Rydberg blockade on a 6×5 array, at detuning Δ = 2

30 atoms sit on a square grid of spacing 1:
  1  2  3  4  5
  6  7  8  9 10
 11 12 13 14 15
 16 17 18 19 20
 21 22 23 24 25
 26 27 28 29 30
A radius of 1.2 blockades 49 pairs. No such pair may be doubly excited. In units of half the Rabi frequency, H = −Σ σˣᵢ − Δk on the allowed configurations, where k counts excited atoms and Δ = 2. Bound the lowest energy E₀.

Bounds, including those on Hψ/ψ, ⟨k⟩ and the cliques' levels, are rounded outwards (lower ones down, upper ones up). Widths come from the printed bounds.

Keeping the blockade only inside the cliques {1,6}, {2,3}, {4,5}, {7,12}, {8,13}, {9,10}, {11,16}, {14,15}, {17,22}, {18,23}, {19,20}, {21,26}, {24,29}, {25,30}, {27,28} enlarges the space, which can only lower the energy. Each clique is then a superatom whose drive grows as √size, with lowest level −(2 + √(4 + 4×2))/2 > −2.733, so E₀ ≥ −15×2.733 = −40.995.

Off-diagonal elements are ≤ 0, so E₀ ≥ min Hψ/ψ for any ψ > 0 (Barta). The N(k) configurations with k excitations leave at most F(k) atoms free to be excited. Take ψ = 1.36ᵏ. Then Hψ/ψ (last column) is lowest for an excited set that leaves the most free:
k | N | F | −k/1.36 − 2k − 1.36F ≥
0 | 1 | 30 | −40.8
1 | 30 | 27 | −39.46
2 | 386 | 24 | −38.12
3 | 2806 | 22 | −38.13
4 | 12,792 | 20 | −38.15
5 | 38,438 | 18 | −38.16
6 | 78,052 | 16 | −38.18
7 | 108,354 | 14 | −38.19
8 | 103,274 | 12 | −38.21
9 | 67,664 | 10 | −38.22
10 | 30,550 | 8 | −38.24
11 | 9574 | 6 | −38.25
12 | 2104 | 4 | −38.27
13 | 324 | 3 | −39.64
14 | 34 | 1 | −39.66
15 | 2 | 0 | −41.03
So this ψ gives E₀ ≥ −41.03. From above, ψ = 3.5ᵏ weights the rows by N×12.25ᵏ, mostly k = 10 (1.3%), k = 11 (4.9%), k = 12 (13.3%), k = 13 (25.0%), k = 14 (32.1%) and k = 15 (23.2%). The unrounded weights give ⟨k⟩ ≥ 13.504, so E₀ ≤ −(2 + 2/3.5)⟨k⟩ ≤ −34.72.

Now let ψ be any function of k. Barta gives E₀ ≥ −38.61 if every ratio r(k) = ψ(k+1)/ψ(k) has F(k)r(k) ≤ 38.61 − 2k − k/r(k−1). Rounding each down:
  r(0) = 38.61/30 → 1.287
  r(1) = (38.61 − 2 − 1/1.287)/27 → 1.327
  r(2) = (38.61 − 4 − 2/1.327)/24 → 1.379
  r(3) = (38.61 − 6 − 3/1.379)/22 → 1.383
  then 1.385, 1.388, 1.392, 1.398, 1.407, 1.421, 1.446, 1.5, 1.652, 1.58, 1.749
and finally 38.61 − 30 − 15/1.749 ≈ 0.034 ≥ 0. This is a tridiagonal eigenproblem with squared off-diagonals (k+1)F(k) = 30, 54, 72, 88, 100, 108, 112, 112, 108, 100, 88, 72, 52, 42, 15. Rayleigh's upper bound replaces F(k) by its mean (k+1)N(k+1)/N(k), giving 30, 51.5, 65.4, 72.9, 75.1, 73.1, 68.0, 61.0, 53.1, 45.1, 37.9, 31.6, 26.0, 20.6, 13.2.

Barta's and Rayleigh's bounds, each optimized separately, with parameters counted after symmetry and widths relative to the 6.2346 that driving provably gains below −30:
  ψ(k), from the two tridiagonal eigenvalues (15 parameters): [−38.6071, −34.7401], 62%
  a factor per excited atom (9 parameters, 2 s): [−40.9808, −34.9787], 96.3%
  × a function of k (23 parameters, 5 s): [−38.4442, −34.9919], 55%
  × a factor per free atom (32 parameters, 16 s): [−36.4984, −36.0241], 7.6%
  × pair factors at distance 2 in the blockade graph (53 parameters, 18 s): [−36.3787, −36.0662], 5.0%
  eigenvector (all 454,385 configurations, 3 s): [−36.2347, −36.2346]

Eigenvectors also give E₀ ≥ −33.0895 at Δ = 1.75 and −39.4673 at 2.25. By concavity in Δ, the ground state's ⟨k⟩ lies between 4(36.2346 − 33.0895) = 12.5804 and 4(39.4673 − 36.2346) = 12.9308.